A two-dimensional donor at the focus of a hard ellipse

Let r₁ and r₂ be the distances from z = −0.5 and z = 0.5 on the axis. An electron is kept to r₁ + r₂ < 1.5, with ψ = 0 on the boundary and H = −½∇² − 1/r₂, in effective atomic units. Enclose E, the lowest level that is odd in y, in the continuum (y, z) plane.

Bounds are rounded outwards (lower ones down, upper ones up), as are the least and greatest ratios before they are added. Gaps come from the printed numbers.

Removing the wall gives E ≥ −2/9. The disc of radius 0.25 about the nucleus fits inside, so a local-energy bound in it gives E ≤ 109.2. The disc of radius 1.25 contains the cavity, so a local-energy bound in it gives E ≥ 3.0100.

With ξ, η = (r₁ ± r₂) and ψ = y f(ξ)g(η), 2r₁r₂(H − ε)ψ/ψ = α(ξ) + β(η), where
  αf = (1 − ξ²)f″ − 3ξf′ − (½εξ² + ξ)f,
  βg = (η² − 1)g″ + 3ηg′ + (½εη² − η)g.
For positive f and g that vanish at the wall, min α + min β ≥ 0 proves E ≥ ε, and max α + max β ≤ 0 proves E ≤ ε, since (H − ε)ψ/ψ then has one sign (Barta). Put ξ = 1 + ½t in f and η = 1 − 2t in g, with derivatives in t from now on. When a quotient's numerator and denominator are expanded in t^j(1 − t)^(n − j), it is a weighted mean of the ratios of their coefficients.

At ε = 17:
  αf = −(4t + t²)f″ − (6 + 3t)f′ − (9.5 + 9t + 2.125t²)f, and a finite α needs f″(1) = −(9/5)f′(1),
  f = (1 − t)(19 − 9t) = 19 − 28t + 9t²,
  α = (−12.5 − 13.5t + 40.625t² + 19.125t³)/(19 − 9t),
  with ratios −12.5/19 ≈ −0.658, −51/48 ≈ −1.063, −23.875/39 ≈ −0.612, 33.75/10 ≈ 3.375.
  βg = −(t − t²)g″ − (1.5 − 3t)g′ + (7.5 − 32t + 34t²)g,
  g = 3 + 12t + t² − 27t³ − 2t⁴ + 25t⁵ − 10t⁶,
  β = (4.5 + 25t + 17t² − 195.5t³ + 147.5t⁴ + 598.5t⁵ − 1423t⁶ + 1170t⁷ − 340t⁸)/(3 + 12t + t² − 27t³ − 2t⁴ + 25t⁵ − 10t⁶),
  with ratios 4.5/3 ≈ 1.500, 61/36 ≈ 1.694, 318/169 ≈ 1.882, 683.5/399 ≈ 1.713, 615/508 ≈ 1.211, 700.5/355 ≈ 1.973, 208.5/134 ≈ 1.556, 45/26 ≈ 1.731, 4/2 ≈ 2.000.
Since −1.07 + 1.21 > 0, E ≥ 17.

At ε = 21:
  αf = −(4t + t²)f″ − (6 + 3t)f′ − (11.5 + 11t + 2.625t²)f,
  f = (1 − t)(19 − 8t − 2t² + t³) = 19 − 27t + 6t² + 3t³ − t⁴,
  α = (−56.5 + 6t + (81/8)t² + 7.5t³ − 5.75t⁴ − 2.625t⁵)/(19 − 8t − 2t² + t³),
  with ratios −56.5/19 ≈ −2.974, −276.5/87 ≈ −3.178, −530.875/156 ≈ −3.403, −491.125/137 ≈ −3.585, −218.875/59 ≈ −3.710, −41.25/10 ≈ −4.125.
  βg = −(t − t²)g″ − (1.5 − 3t)g′ + (9.5 − 40t + 42t²)g,
  g = 2 + 9t + 2t² − 25t³ + 2t⁴ + 19t⁵ − 8t⁶,
  β = (5.5 + 22.5t + 21.5t² − 350.5t³ + 628.5t⁴ + 27.5t⁵ − 1136t⁶ + 1118t⁷ − 336t⁸)/(2 + 9t + 2t² − 25t³ + 2t⁴ + 19t⁵ − 8t⁶),
  with ratios 5.5/2 ≈ 2.750, 66.5/25 ≈ 2.660, 333/121 ≈ 2.752, 559/288 ≈ 1.941, 371/362 ≈ 1.025, 562/244 ≈ 2.303, 161.5/86 ≈ 1.878, 20.5/15 ≈ 1.367, 1/1 ≈ 1.000.
Since −2.97 + 2.76 < 0, E ≤ 21.

Polynomials fitted to flatten α and β do better, and are checked exactly. Numerical solutions guide the fits and each ε. The ranges are taken at ε ≈ E, and gaps are relative to the rise 19.0 above the free level.
degree | range of α | range of β | lower | upper | relative gap | seconds
2 | 3.3 | 3.1 | 16 | 28 | 0.63 | 0.09
3 | 1.1 | 2.3 | 16 | 28 | 0.63 | 0.2
4 | 0.060 | 0.41 | 18.42 | 19.33 | 0.048 | 0.2
6 | 3.1e-4 | 0.026 | 18.785 | 18.831 | 0.0024 | 0.1
8 | 8.5e-7 | 9.5e-4 | 18.8071 | 18.8088 | 8.9e-5 | 0.2
11 | 5.0e-11 | 5.7e-6 | 18.8079329 | 18.8079430 | 5.3e-7 | 0.2
15 | 1.7e-15 | 8.1e-10 | 18.8079379703 | 18.8079379718 | 7.9e-11 | 0.2
α and β approach the separation constants −1.804 and 1.804 (uncertified).

Varying the wall's ξ:
wall's ξ | lower | upper
1.35 | 28.56529 | 28.56530
1.5 | 18.80793 | 18.80794
1.7 | 12.25434 | 12.25435
1.9 | 8.64815 | 8.64816